The hyperfine ground state of a donor with 71 nuclei

A spin 1/2, S₁, has H = Σ A S₁·I (model values, MHz) with 1 × ⁷⁵As (I = 3/2, A = 50), 4 × ²⁹Si (I = 1/2, A = 20), 6 × ²⁹Si (I = 1/2, A = 8), 12 × ²⁹Si (I = 1/2, A = 5), 24 × ²⁹Si (I = 1/2, A = 4) and 24 × ²⁹Si (I = 1/2, A = 1). Bound the lowest energy E₀.

Bounds are rounded outwards (lower ones down, upper ones up), term by term in the sums for δ. Errors come from the printed bounds.

E₀ is at least the sum of the minima of H's parts, and for spins a ≤ b a dot product lies between −a(b+1) and ab. Nucleus by nucleus, E₀ ≥ −50×(1/2)×(3/2 + 1) − 4×20×(1/2)×(1/2 + 1) − 6×8×(1/2)×(1/2 + 1) − 12×5×(1/2)×(1/2 + 1) − 24×4×(1/2)×(1/2 + 1) − 24×1×(1/2)×(1/2 + 1) = −293.5.

Call the groups' total spins S₂ to S₇. A star of bonds has no sign problem, so by Perron–Frobenius the ground state has each at its largest size, K = 3/2 for S₂, 4×1/2 = 2 for S₃, 6×1/2 = 3 for S₄, 12×1/2 = 6 for S₅, 24×1/2 = 12 for S₆ and 24×1/2 = 12 for S₇. Lieb–Mattis gives its total spin, S = |3/2 + 2 + 3 + 6 + 12 + 12 − 1/2| = 36. The collinear state gives E₀ ≤ −(1/2)×(50×3/2 + 20×2 + 8×3 + 5×6 + 4×12 + 1×12) = −114.5, and group by group E₀ ≥ −50×(1/2)×(3/2 + 1) − 20×(1/2)×(2 + 1) − 8×(1/2)×(3 + 1) − 5×(1/2)×(6 + 1) − 4×(1/2)×(12 + 1) − 1×(1/2)×(12 + 1) = −158.5.

Slice the couplings into nested layers, each with one coupling to a sum of spins S(…):
  30 S₁·S₂ ≥ −30×(1/2)×(3/2 + 1) = −37.5
  12 S₁·S(2,3) ≥ −12×(1/2)×(7/2 + 1) = −27
  3 S₁·S(2,3,4) ≥ −3×(1/2)×(13/2 + 1) = −11.25
  S₁·S(2,3,4,5) ≥ −1×(1/2)×(25/2 + 1) = −6.75
  3 S₁·S(2…6) ≥ −3×(1/2)×(49/2 + 1) = −38.25
  S₁·S(2…7) ≥ −1×(1/2)×(73/2 + 1) = −18.75
So E₀ ≥ −139.5.

For spin 1/2 and A > 0 the ground state has every group up and the central spin down, mixed with single flip-flops. Its energy is −ΣAK/2 − δ, where the secular equation reads δ = Σ A²K/(2ΣAK + 2δ − A). Here 2ΣAK = 458 and A²K = 50²×3/2 = 3750, 20²×2 = 800, 8²×3 = 192, 5²×6 = 150, 4²×12 = 192, 1²×12 = 12. The right side falls with δ, so upper and lower bounds alternate, starting from half the largest A:
  δ ≤ 25 gives δ ≥ 3750/458 + 800/488 + 192/500 + 150/503 + 192/504 + 12/507 ≥ 8.18 + 1.63 + 0.38 + 0.29 + 0.38 + 0.02 = 10.88
  δ ≥ 10.88 gives δ ≤ 3750/429.76 + 800/459.76 + 192/471.76 + 150/474.76 + 192/475.76 + 12/478.76 ≤ 8.73 + 1.75 + 0.41 + 0.32 + 0.41 + 0.03 = 11.65
  δ ≤ 11.65 gives δ ≥ 3750/431.3 + 800/461.3 + 192/473.3 + 150/476.3 + 192/477.3 + 12/480.3 ≥ 8.694 + 1.734 + 0.405 + 0.314 + 0.402 + 0.024 = 11.573
  δ ≥ 11.573 gives δ ≤ 3750/431.146 + 800/461.146 + 192/473.146 + 150/476.146 + 192/477.146 + 12/480.146 ≤ 8.698 + 1.735 + 0.406 + 0.316 + 0.403 + 0.025 = 11.583
So E₀ ≥ −(458/4 + 11.583) = −126.083, and E₀ ≤ −126.073.

From above, couple spins of sizes a and b to c (a ⊗ b → c), step by step. In a coupled state Sᵢ acts as gᵢS(X) (projection theorem), with g = 1 at first. Joining X to Y adds the energy G times the product S(X)·S(Y), where G = Σ A gᵢgⱼ over the bonds between them:
  Align S(2,3,4,5) to 25/2: g = 3/25 for spin 3/2, 4/25 for spin 2, 6/25 for spin 3 and 12/25 for spin 6.
  Align S(6,7) to 24: g = 1/2.
  S₁ with S(2,3,4,5), 1/2 ⊗ 25/2 → 12: product (156 − 0.75 − 168.75)/2 = −6.75, G = 50×(3/25) + 20×(4/25) + 8×(6/25) + 5×(12/25) = 13.52, energy −91.26; g scales by (0.75 − 6.75)/156 = −1/26 and 27/26.
  S(1…5) with S(6,7), 12 ⊗ 24 → 36: product (1332 − 156 − 600)/2 = 288, G = 4×(−1/26)×(1/2) + 1×(−1/26)×(1/2) = −5/52, energy −360/13.
So E₀ ≤ −91.26 − 360/13 < −118.95, with S = 36.

Diagonalizing 7 states certifies −126.0804 ≤ E₀ ≤ −126.0803 MHz. Measured from the upper end, and relative to the 11.5803 that it gains below the collinear state, the errors are 1446% for nuclei, 280% for groups, 116% for layers, 0.023% for δ's lower bound on E₀ and 62% for the coupled state. At total Sᶻ = 36, ⟨Sᶻ⟩ ≈ −0.450 for S₁, 1.462 for S₂, 1.993 for S₃, 2.998 for S₄, 5.999 for S₅, 11.998 for S₆ and 12.000 for S₇.